Ground-state conditions on ⟨X⟩ for the mixed-field Ising antiferromagnet on the maple-leaf lattice, J = (1, 0.5, 0.6), g = 3.5, h = 2

Spins 1/2 with Pauli matrices X, Y, Z sit on the infinite maple-leaf lattice (3⁴.6). Its 2D cell has six sites (A1 to A6), and A4(0,−1) is A4 shifted by (0,−1) cells. Each cell's 15 bonds form three symmetry classes:
class 1, J₁ = 1: A1–A2, A1–A5, A2–A5, A3–A4, A3–A6, A4–A6 (making triangles)
class 2, J₂ = 0.5: A1–A4(0,−1), A2–A6, A3–A5(−1,0) (making dimers)
class 3, J₃ = 0.6: A1–A3(1,0), A1–A6(0,−1), A2–A3, A2–A4(0,−1), A4–A5(−1,0), A5–A6 (making hexagons)
H = Σ J ZᵢZⱼ − h Σ Xᵢ − g Σ Zᵢ counts each bond once, with g = 3.5 and h = 2. Bound x, the mean of ⟨X⟩ over the sites, from both sides, for every periodic state that has the least energy per site, e.

Bounds and ranges are rounded outwards (lower ends down, upper ends up). Widths and percentages come from the printed numbers.

Let z₁, z₂, z₃ be the means of ⟨ZZ⟩ over each class, x that of ⟨X⟩ over the sites and m that of ⟨Z⟩ over the sites. Then e = z₁ + 0.25 z₂ + 0.6 z₃ − 2x − 3.5 m. A ground state is stationary, ⟨[H, O]⟩ = 0 for any local O. It is also stable, ⟨P†[H, P]⟩ ≥ 0, as no local operator P can lower its energy (Bratteli–Kishimoto–Robinson). Both conditions are linear in the state, so they survive averaging over symmetries.

Call A1 site 0 and its neighbours A2, A5, A4(0,−1), A3(1,0), A6(0,−1) sites 1 to 5. Then
  [H, Z₀]/2i = 2Y₀
  [H, Y₀]/2i = 3.5 X₀ − 2Z₀ − X₀Z₁ − X₀Z₂ − 0.5 X₀Z₃ − 0.6 X₀Z₄ − 0.6 X₀Z₅
For P = aZ₀ + ibY₀, stability reads a²(2x) + 2ab(2) + b²(3.5 m + 2x − 2z₁ − 0.5 z₂ − 1.2 z₃) ≥ 0 for all real a and b. In particular a = ±b gives 4x + 3.5 m − 2z₁ − 0.5 z₂ − 1.2 z₃ + 4 ≥ 0 and 4x + 3.5 m − 2z₁ − 0.5 z₂ − 1.2 z₃ − 4 ≥ 0.
Stationarity of Y₀Z₁, with equivalent strings merged, is
  −x + 3.5 ⟨X₀Z₁⟩ + 2⟨Y₀Y₁⟩ − 2z₁ − ⟨X₀Z₁Z₂⟩ − 0.5 ⟨X₀Z₁Z₃⟩ − 0.6 ⟨X₀Z₁Z₄⟩ − 0.6 ⟨X₀Z₁Z₅⟩ = 0.

Any state bounds e from above. These repeat a unit along the given cell vectors, perhaps with commuting or disjoint gates on top, so that interval arithmetic can evaluate them on the infinite lattice.
optimized unit | repeated by | e ≤
six unentangled spins | (1,0) (0,1) | −3.0372
six spins with 15 commuting gates exp(−iθSᶻSᶻ), one a bond, in local axes | (1,0) (0,1) | −3.0916
one 12-site cluster | (1,2) (1,0) | −3.0864
two 12-site clusters joined by five 4-site and one 3-site gate | (2,0) (1,2) | −3.0948

The matrix ⟨P†Q⟩ over any list of operators is positive semidefinite in every state. A ground state averaged over symmetries keeps its energy, so entries can be equated under translations and 6 point operations, and many vanish or coincide by spin symmetries and time reversal. Optimizing over the remaining entries, or moments, is a semidefinite program, whose dual certificate is verified in interval arithmetic. The list is centred on A1, with 1 included, and reach is the sum of an operator's sites' distances from the centre, in bonds. This positivity uses X, Y, Z to reach 2 (45); H's own bond strings to reach 2 (9); other Pauli strings on bonds to reach 2 (72). Stability uses X, Y, Z to reach 1 (18); bond strings to reach 1 (45). The equations come from those short products O of two listed operators whose commutator needs no new moment. Each row minimizes and maximizes x, and also e where no trial energy is assumed.
row | constraints | moments | equations | x | width, of the possible 2 | e | seconds for x
1 | positivity, and e at most the unentangled state's | 1205 | 0 | 0.714 to 0.894 | 9.0% | ≥ −3.0975 | 1
2 | positivity, and e at most the best trial state's | 1205 | 0 | 0.797 to 0.835 | 1.9% | ≥ −3.0975 | 2
3 | positivity and stationarity, with no trial state | 1205 | 50 | −0.347 to 0.818 | 58% | −3.0975 to 5.6255 | 1
4 | row 3, and stability for P on one site | 1205 | 50 | 0.778 to 0.818 | 2.0% | −3.0975 to −3.0330 | 2
5 | row 3, and stability for sums of one-site operators | 1205 | 50 | 0.811 to 0.818 | 0.35% | −3.0975 to −3.0895 | 2
6 | row 5, with bond strings in those sums | 1454 | 125 | 0.815 to 0.818 | 0.15% | −3.0975 to −3.0956 | 4
7 | row 6 without stationarity | 1454 | 0 | 0.814 to 0.818 | 0.20% | −3.0975 to −3.0949 | 3
8 | row 6, and e at most the best trial state's | 1454 | 125 | 0.815 to 0.818 | 0.15% | ≥ −3.0975 | 4
9 | row 8 with longer lists | 3361 | 194 | 0.816 to 0.818 | 0.10% | ≥ −3.0972 | 40

Row 9 takes X, Y, Z to reach 3 (90); H's own bond strings to reach 6 (60) for positivity. The trial energy alone (row 2) leaves a window of 0.038, stability and stationarity alone (row 6) leave 0.003, and together (row 8) they leave 0.003. With no wavefunction at all, the conditions prove e ≤ −3.0956, which beats every trial state here.

The rows' certificates aren't printed. Row 9 gives the best lower bound on e, and row 6 the best upper one. So −3.0972 ≤ e ≤ −3.0956. Diagonalizing 12 sites with periods (1,2) (1,0) gives an uncertified −3.0943, which the upper bound rules out for the infinite lattice.
The result is 0.816 ≤ x ≤ 0.818, from row 9. The unentangled state has 0.821, which is ruled out, and the best trial state has 0.817. Row 8 also bounds other symmetry-averaged means:
mean | proved range
z₁ | 0.210 to 0.216
z₂ | 0.250 to 0.258
z₃ | 0.230 to 0.239
ZZ on A1–A6 (2 steps apart) | 0.298 to 0.313
ZZ on A1–A2(1,0) (2 steps apart) | 0.281 to 0.309
ZZ on A1–A4(1,−1) (3 steps apart) | 0.245 to 0.327

At other fields, row 6 needs no trial state to give:
h | x | e | width of e's range, relative to its lower end
0.5 | 0.561 to 0.647 | −1.9837 to −1.9634 | 1.0%
1 | 0.714 to 0.729 | −2.3225 to −2.3157 | 0.29%
1.5 | 0.776 to 0.781 | −2.6984 to −2.6951 | 0.12%
2.5 | 0.844 to 0.846 | −3.5130 to −3.5118 | 0.034%
3 | 0.866 to 0.867 | −3.9410 to −3.9401 | 0.023%
4 | 0.897 to 0.898 | −4.8242 to −4.8237 | 0.010%